Intermediate Hamiltonians for the Hellmann pseudopotential

In the continuum in three dimensions, H = −½∇² + V(r) in atomic units, with V(r) = −1/r + 20e^(−r)/r. Bound the lowest level E with ℓ = 2 and with ℓ = 3, by splitting off a solvable Coulomb Hamiltonian H₀ and projecting the rest on N functions. Errors, in brackets, are relative to the binding energy.

Bounds are rounded outwards (lower ones down, upper ones up), and the Sturmians' κ and Z in the safe direction. Errors come from the printed numbers.

Write H = H₀ + W with W > 0. By Cauchy–Schwarz, W ≥ Σ|i⟩(B⁻¹)ᵢⱼ⟨j| for any N functions, where Bᵢⱼ = ⟨i|1/W|j⟩. Bazley takes H₀'s lowest eigenstates, so the levels are bounded below by those of an N×N matrix, but capped at the first level of H₀ that is left out. Ritz's upper bound uses ⟨i|W|j⟩ in place of B⁻¹. Integrals and eigenvalues are enclosed in interval arithmetic, and errors are measured from the middle of a validated node count's interval. The tables give that matrix's lowest eigenvalue, the cap, and the resulting bounds.

For ℓ = 2, −0.05159012 < E < −0.05159011, and the next level is between −0.02923 and −0.02922. The base potential −1.05/r leaves W = 0.05/r + 20e^(−r)/r. H₀'s levels begin −49/800, −441/12800 and −0.02205, and its first two reduced radial functions are r³e^(−7r/20) and (1 − 7r/80)r³e^(−21r/80). In the first, ⟨1/W⟩ ≈ 181.2563, whose inverse 0.00551705 replaces ⟨W⟩ ≈ 0.0172062. For N = 2, with normalized functions, B ≈ [[181.2563, −75.48496], [−75.48496, 393.2028]] and B⁻¹ ≈ [[0.00599646, 0.00115117], [0.00115117, 0.00276421]].
N | matrix's lowest | cap | lower | Ritz | lower, next level
1 | −0.05573 | −441/12800 | −0.0558 (8.2%) | −0.0440 (15%) | −0.0345 (18%)
2 | −0.05531 | −0.02205 | −0.0554 (7.4%) | −0.0480 (7.0%) | −0.0317 (8.5%)
3 | −0.05515 | −49/3200 | −0.0552 (7.0%) | −0.0486 (5.8%) | −0.0315 (7.8%)
4 | −0.05507 | −9/800 | −0.0551 (6.8%) | −0.0489 (5.2%) | −0.0314 (7.4%)
6 | −0.05499 | −49/7200 | −0.0550 (6.6%) | −0.0491 (4.8%) | −0.0313 (7.1%)

The deeper base −2.3/r, tuned for N = 6, has the levels −529/1800, −529/3200 and −0.1058. In its lowest state, ⟨1/W⟩ ≈ 2.95081, whose inverse 0.338890 replaces ⟨W⟩ ≈ 0.583515. For N = 2, with normalized functions, B ≈ [[2.950814, −1.368046], [−1.368046, 6.868268]] and B⁻¹ ≈ [[0.373368, 0.0743688], [0.0743688, 0.160410]].
N | matrix's lowest | cap | lower | Ritz | lower, next level
1 | 0.04500 | −529/3200 | −0.166 (222%) | 0.290 (662%) | −0.166 (468%)
2 | −0.04821 | −0.1058 | −0.1058 (105%) | −0.0451 (13%) | −0.1058 (262%)
3 | −0.0515782 | −529/7200 | −0.0735 (42%) | −0.051551 (0.076%) | −0.0735 (151%)
4 | −0.05159204 | −529/9800 | −0.0540 (4.7%) | −0.0515853 (0.0093%) | −0.0540 (85%)
6 | −0.05159202 | −529/16200 | −0.0515921 (0.0038%) | −0.0515862 (0.0076%) | −0.0327 (12%)
The cap sets the lower bound on E at N = 1, 2, 3 and 4.

Bound Coulomb states are not complete, but the Sturmians Sₙ, which are r³ e^(−κr) times Laguerre polynomials orthonormal in the weight 1/r, are. With a base −Z/r, they make H₀ + ½κ² diagonal, with entries κ(n + 3) − Z for n = 0, 1, …. Projecting W on Sₙ/r then proves E ≥ −½κ² if that diagonal plus B⁻¹ is positive, and no omitted entry is negative. Any Z ≥ 1 keeps W positive, and Z is taken about as large as the omitted entries allow. The Ritz column uses its own κ, at which −½κ² is its result. For N = 1, κ = 0.3231 and Z = 1.29 give the entries −0.3207 and 0.0024, and B⁻¹ ≈ 0.320859 lifts the first to 0.00016. For N = 2, κ = 0.32169 and Z = 1.6 give the entries −0.63493, −0.31324 and 0.00845. Then B ≈ [[1.5647211, −0.13203188], [−0.13203188, 1.4801433]], and the sum [[0.00900840, 0.0574407], [0.0574407, 0.367494]] has determinant 0.000011.
N | κ | Z | lower | Sturmian Ritz | time
1 | 0.3231 | 1.29 | −0.05220 (1.2%) | −0.0486 (5.8%) | 50 ms
2 | 0.32169 | 1.6 | −0.05175 (0.31%) | −0.05065 (1.8%) | 0.1 s
3 | 0.32134 | 1.92 | −0.051630 (0.077%) | −0.05128 (0.60%) | 0.3 s
4 | 0.32126 | 2.2 | −0.051604 (0.027%) | −0.051501 (0.17%) | 0.4 s
6 | 0.321228 | 2.8 | −0.0515938 (0.0071%) | −0.051579 (0.022%) | 0.7 s
From below, these Sturmians don't beat the best result with six bound states.

For ℓ = 3, −0.03109848 < E < −0.03109847, and the next level is between −0.019885 and −0.019884. With the base −1.05/r, H₀'s levels begin −441/12800, −0.02205 and −49/3200, and its first two reduced radial functions are r⁴e^(−21r/80) and (1 − 21r/400)r⁴e^(−21r/100). In the first, ⟨1/W⟩ ≈ 341.043, whose inverse 0.00293218 replaces ⟨W⟩ ≈ 0.00354020. For N = 2, with normalized functions, B ≈ [[341.0434, −102.7469], [−102.7469, 598.7742]] and B⁻¹ ≈ [[0.00309203, 0.000530578], [0.000530578, 0.00176112]].
N | matrix's lowest | cap | lower | Ritz | lower, next level
1 | −0.031521 | −0.02205 | −0.03153 (1.4%) | −0.03091 (0.61%) | −0.0221 (11%)
2 | −0.031386 | −49/3200 | −0.03139 (0.94%) | −0.031003 (0.31%) | −0.02027 (1.9%)
3 | −0.031345 | −9/800 | −0.03135 (0.81%) | −0.031022 (0.25%) | −0.02016 (1.4%)
4 | −0.031326 | −441/51200 | −0.03133 (0.74%) | −0.031029 (0.22%) | −0.02013 (1.2%)
6 | −0.031309 | −0.0055125 | −0.03131 (0.68%) | −0.031035 (0.20%) | −0.02010 (1.1%)

The deeper base −2.4/r, tuned for N = 6, has the levels −0.18, −0.1152 and −0.08. In its lowest state, ⟨1/W⟩ ≈ 5.21423, whose inverse 0.191783 replaces ⟨W⟩ ≈ 0.233507. For N = 2, with normalized functions, B ≈ [[5.21423, −1.67612], [−1.67612, 9.30701]] and B⁻¹ ≈ [[0.203568, 0.0366609], [0.0366609, 0.114048]].
N | matrix's lowest | cap | lower | Ritz | lower, next level
1 | 0.01178 | −0.1152 | −0.1152 (270%) | 0.0536 (272%) | −0.1152 (479%)
2 | −0.02748 | −0.08 | −0.0800 (157%) | −0.0255 (18%) | −0.0800 (302%)
3 | −0.030965 | −72/1225 | −0.0588 (89%) | −0.03082 (0.90%) | −0.0588 (196%)
4 | −0.03110007 | −0.045 | −0.0450 (45%) | −0.0310933 (0.017%) | −0.0450 (126%)
6 | −0.03110036 | −0.0288 | −0.0311004 (0.0062%) | −0.0310938 (0.015%) | −0.0288 (45%)
The cap sets the lower bound on E at N = 1, 2, 3 and 4.

With Sturmians, the entries are κ(n + 4) − Z. For N = 1, κ = 0.24953 and Z = 1.24 give the entries −0.24188 and 0.00765, and B⁻¹ ≈ 0.241904 lifts the first to 0.000024. For N = 2, κ = 0.249454 and Z = 1.49 give the entries −0.492184, −0.24273 and 0.006724. Then B ≈ [[2.03163024, −0.0164440274], [−0.0164440274, 2.01045334]], and the sum [[0.000064140, 0.0040262], [0.0040262, 0.25470]] has determinant 1.3×10⁻⁷.
N | κ | Z | lower | Sturmian Ritz | time
1 | 0.24953 | 1.24 | −0.031133 (0.11%) | −0.031062 (0.12%) | 50 ms
2 | 0.249454 | 1.49 | −0.031114 (0.050%) | −0.031070 (0.092%) | 0.1 s
3 | 0.249424 | 1.74 | −0.0311062 (0.025%) | −0.031077 (0.069%) | 0.3 s
4 | 0.249409 | 1.99 | −0.0311025 (0.013%) | −0.031083 (0.050%) | 0.3 s
6 | 0.2493982 | 2.4 | −0.0310998 (0.0043%) | −0.0310921 (0.020%) | 0.6 s
From below, six Sturmians beat the best result with six bound states.